Levels of a linear potential with an exponential centre in two dimensions, bounded by its classical partition function

In the continuum in two dimensions, H = −∇² + V(r) (ħ = 1, mass ½), with V(r) = r + e^(−3r). Bound the lowest level E for |m| = 0, 1, 2, 7, 8, 9 and 10, from integrals of the Boltzmann factor e^(−tV). Errors, in brackets, are relative to the kinetic energy.

Bounds are rounded outwards (lower ones down, upper ones up). Errors come from the printed numbers, unless stated otherwise.

Dividing out r^|m| makes each of these levels a ground state in D = 2 + 2|m| dimensions. There the classical partition function is Z = cJ/t^(D/2), with J = ∫r^(D−1) e^(−tV) dr and c = 2^(1−D)/Γ(D/2). Golden–Thompson gives e^(−tE) ≤ Z for every t (Symanzik's bound). One can instead bound the kinetic energy by the density's entropy (log-Sobolev), and then use Gibbs' variational principle. That raises the bound to E ≥ (D ln(e/2) − ln Z)/t, which is exact for an oscillator. For comparison, Hardy's inequality gives E ≥ min[V + 0.25(D − 2)²/r²]. From above, ψ = e^(−tV/2) has the energy ⟨V⟩ + 0.25t²⟨V′²⟩, where V′ = 1 − 3e^(−3r). Integrals are enclosed in interval arithmetic, and errors are measured from the middle of a validated node count's interval.

For m = 0, D = 2, c = 1/2 and 1.8351 < E < 1.8352, with a kinetic energy near 0.532.
- Symanzik, at t = 2.4: J ≈ 0.1194 and ln Z ≈ −3.694, so E ≥ 1.539 (56%).
- Log-Sobolev, at t = 1.9: J ≈ 0.219399, so tE is at least about 0.61371 + 2.85186, and E ≥ 1.823 (2.3%). Numerically, Gibbs' step causes 81% of the unrounded error.
- The trial state, at t = 1.8: ⟨V⟩ ≈ 1.3556 and ⟨V′²⟩ ≈ 0.678815, so E ≤ 1.906 (13%).

The log-Sobolev bound in the other sectors:
|m| | c | t | J | ln Z | lower
1 | 1/8 | 2.2 | 0.24073 | −5.0804 | 2.867 (2.4%)
2 | 1/64 | 2.4 | 0.61719 | −7.2679 | 3.795 (2.1%)
7 | 1/165150720 | 3.2 | 10816 | −18.9388 | 7.452 (0.97%)
8 | 1/5284823040 | 3.3 | 165120 | −21.1190 | 8.073 (0.88%)
9 | 1/190253629440 | 3.5 | 1598600 | −24.2146 | 8.671 (0.81%)
10 | 1/7610145177600 | 3.6 | 2.9491×10⁷ | −26.5512 | 9.250 (0.72%)

The other two lower bounds, the trial state's upper bound, and the true level with its uncertified kinetic energy:
|m| | Hardy | Symanzik | trial state | E between | ⟨T⟩
1 | 1.911 (104%) | 2.356 (57%) | 2.967 (8.2%) | 2.8897 and 2.8898 | 0.941
2 | 3.00 (65%) | 3.10 (57%) | 3.916 (7.4%) | 3.8214 and 3.8215 | 1.27
7 | 6.91 (23%) | 6.07 (56%) | 7.560 (3.4%) | 7.4760 and 7.4761 | 2.49
8 | 7.55 (20%) | 6.58 (56%) | 8.177 (3.0%) | 8.0966 and 8.0967 | 2.70
9 | 8.17 (18%) | 7.06 (56%) | 8.773 (2.7%) | 8.6943 and 8.6944 | 2.90
10 | 8.77 (16%) | 7.53 (56%) | 9.349 (2.5%) | 9.2721 and 9.2722 | 3.09

Hardy beats Symanzik for |m| = 7, 8, 9 and 10, but never beats log-Sobolev here.